First stop band for sound in a laminate of six layers

Longitudinal waves cross an infinite laminate of period 1, obeying −(p u′)′ = λ w u with λ = (2πν)². Its layers have thicknesses d = 0.35, 0.1, 0.15, 0.25, 0.05 and 0.1, moduli p = 4, 2, 2, 1, 1 and 1, and densities w = 1, 1.5, 3, 12, 1.5 and 12. Bound the frequencies ν₁ and ν₂ at the edges of the first gap.

Bounds are rounded outwards (lower ones down, upper ones up). Percentages come from the printed numbers, and those after “at least” are rounded down.

The edges are the two lowest antiperiodic eigenvalues λⱼ = 1/xⱼ, and by Hadamard's theorem the period's transfer matrix has (2 + tr T)/4 = Π(1 − λxⱼ). A layer with r = d/p, m = wd and φ² = λrm multiplies (u, pu′) by [[cos φ, r sin φ/φ], [−λm sin φ/φ, cos φ]]. The running product T is a power series with exact rational coefficients, shown here cut short and rounded:

through layer | r | m | T₁₁ | T₁₂ | T₂₁ | T₂₂
1 | 0.0875 | 0.35 | 1 − 0.0153125λ + 3.9079×10⁻⁵λ² | 0.0875 − 0.00044661λ | −0.35λ + 0.0017865λ² | 1 − 0.0153125λ + 3.9079×10⁻⁵λ²
2 | 0.05 | 0.15 | 1 − 0.0365625λ + 0.00021004λ² | 0.1375 − 0.0016029λ | −0.5λ + 0.0055833λ² | 1 − 0.0321875λ + 0.00018224λ²
3 | 0.075 | 0.45 | 1 − 0.0909375λ + 0.0015042λ² | 0.2125 − 0.0067591λ | −0.95λ + 0.033005λ² | 1 − 0.11094λ + 0.0018422λ²
4 | 0.25 | 3 | 1 − 0.70344λ + 0.096982λ² | 0.4625 − 0.14543λ | −3.95λ + 1.0371λ² | 1 − 1.1234λ + 0.16685λ²
5 | 0.05 | 0.075 | 1 − 0.90281λ + 0.15028λ² | 0.5125 − 0.20250λ | −4.025λ + 1.0973λ² | 1 − 1.16λ + 0.17988λ²
6 | 0.1 | 1.2 | 1 − 1.3653λ + 0.32283λ² | 0.6125 − 0.35125λ | −5.225λ + 2.4462λ² | 1 − 1.835λ + 0.50538λ²

The full, unrounded product has
(2 + tr T)/4 ≈ 1 − 0.8000781 λ + 0.2070522 λ² − 0.02112917 λ³ + 0.001144397 λ⁴ − 3.835333×10⁻⁵ λ⁵ + …

The xⱼ are the Green's operator's eigenvalues, all positive, and Newton's identities give its traces sₙ = Σ xⱼⁿ:
s₁ = Σr Σm/4 = 0.6125×5.225/4 = 0.800078125
s₂ ≈ 0.8000781 s₁ − 0.2070522 × 2 ≈ 0.2260206
s₃ ≈ 0.8000781 s₂ − 0.2070522 s₁ + 0.02112917 × 3 ≈ 0.07856371
s₄ ≈ 0.8000781 s₃ − 0.2070522 s₂ + 0.02112917 s₁ − 0.001144397 × 4 ≈ 0.02838644
s₅ ≈ 0.8000781 s₄ − 0.2070522 s₃ + 0.02112917 s₂ − 0.001144397 s₁ + 3.835333×10⁻⁵ × 5 ≈ 0.01049637

Since x₁ ≤ s₁, ν₁ ≥ 0.177 (Lyapunov, Krein). The ratio sₙ/sₙ₋₁ bounds x₁ from below, being a weighted mean of the xⱼ. Likewise the roots of (s₃ − xs₂)(s₅ − xs₄) = (s₄ − xs₃)² are Ritz values, and bound x₁ and x₂ from below. From these s₂ to s₅, x² − 0.583804x + 0.0773353 ≈ 0, so x₁ ≥ 0.38062 and x₂ ≥ 0.203. Each leaves less of s₅ for the other: x₁⁵ + x₂⁵ ≤ s₅, with x₂ ≤ x₁, gives x₁ ≤ 0.39931 and x₂ ≤ 0.302. The exact traces confirm all four. Without rounding, in terms of ν = 1/(2π√x), and ending at other traces, against a true gap of about 0.05546 (uncertified, from the roots of 2 + tr T):

last trace | ν₁ | ν₂ | share of the gap proved
1 | ≥ 0.177 | ≥ 0.251 | none
2 | [0.230, 0.300] | ≥ 0.274 | none
3 | [0.243, 0.270] | ≥ 0.276 | 10.8%
4 | [0.248, 0.264] | [0.280, 0.668] | 28.8%
5 | [0.2518, 0.2580] | [0.289, 0.354] | 55.9%
6 | [0.25394, 0.25485] | [0.303, 0.316] | 86.8%
7 | [0.254276, 0.254369] | [0.3087, 0.3106] | 98.0%
8 | [0.2543110, 0.2543200] | [0.30962, 0.30989] | 99.7%
9 | [0.2543143, 0.2543153] | [0.309755, 0.309793] | 99.96%

Nine traces take 29 ms and forbid 0.2543153 < ν < 0.309755, a band 20% as wide as its central frequency. By their upper bounds, the two edges supply at least 48% and 32% of s₁, and 76% and 23% of s₃. The travel time is Σ√(rm) ≈ 0.175 + 0.0866 + 0.184 + 0.866 + 0.0612 + 0.346, so Bragg's condition gives ν ≈ 0.291, inside the gap.